Ground state of 3 logarithmic charges on the half-line x > −2 beside 2 fixed charges

3 classical unit charges move on the half-line x > −2, with the pair energy −ln|x − x′|. Each also has the energy U(x) = (1/2)x − 2 ln|x + 2| − 2 ln|x|, from a uniform field, a charge 2 fixed at −2 and a charge 2 fixed at 0. Find the lowest energy E₀, and how many charges lie on each side of 0.

Bounds, including the cost of any other n, are rounded outwards (lower ones down, upper ones up). Gaps come from the printed bounds.

With the order fixed, and the number n of charges left of 0, every term is convex, so the energy lies above its tangent plane and a stationary point is that sector's minimum. Following Stieltjes, let y = Π(x − x_i). The force on x_i from the other mobile charges is y″/(2y′), and must equal U′ = 1/2 − 2/(x + 2) − 2/x. So (x² + 2x)y″ + (−x² + 6x + 8)y′ vanishes at all 3 zeros of y, and is a multiple of y. The leading power fixes the factor as −3x + λ, with λ still free.

Moving −3xy to the left leaves a tridiagonal eigenvalue problem for λ:
1 ↦ 3x
x ↦ 2x² + 6x + 8
x² ↦ x³ + 14x² + 20x
x³ ↦ 24x³ + 36x²
The leading minors of λ minus this matrix, by the three-term recursion, are
λ
λ² − 6λ − 24
λ³ − 20λ² + 20λ + 336
λ⁴ − 44λ³ + 464λ² + 72λ − 7200

The last has 4 real roots. Each gives a y with a different n, as isolating its zeros in interval arithmetic shows, so every sector is covered. Σx and E use the unrounded zeros.
λ | Σx | zeros | n | E, at least
−3.445 | 27.445 | 4.074, 8.464, 14.907 | 0 | −18.446349
5.06 | 18.94 | −1.169, 6.749, 13.36 | 1 | −15.9108
15.181 | 8.819 | −1.43, −0.776, 11.025 | 2 | −9.5784
27.204 | −3.204 | −1.579, −1.083, −0.542 | 3 | 0.9785
Each sector attains its E, so −18.446349 ≤ E₀ ≤ −18.446348, with n = 0. Any other n costs at least 2.5 more. For n = 0, y ≈ x³ − 27.45x² + 221.4x − 514.1.

Cluster bounds, for comparison. Averaging over all subsets of m charges, E is 6/(m(m − 1)) times the mean energy of a subset in the weaker field tU, with t = (m − 1)/2. The same equation gives a subset's minimum. The last column is the gap per pair, relative to the unit coupling.
m | t | best positions | minimum | factor | lower bound | gap
2 | 1/2 | 4.695, 13.597 | −6.41806 | 3 | −19.255 | 27%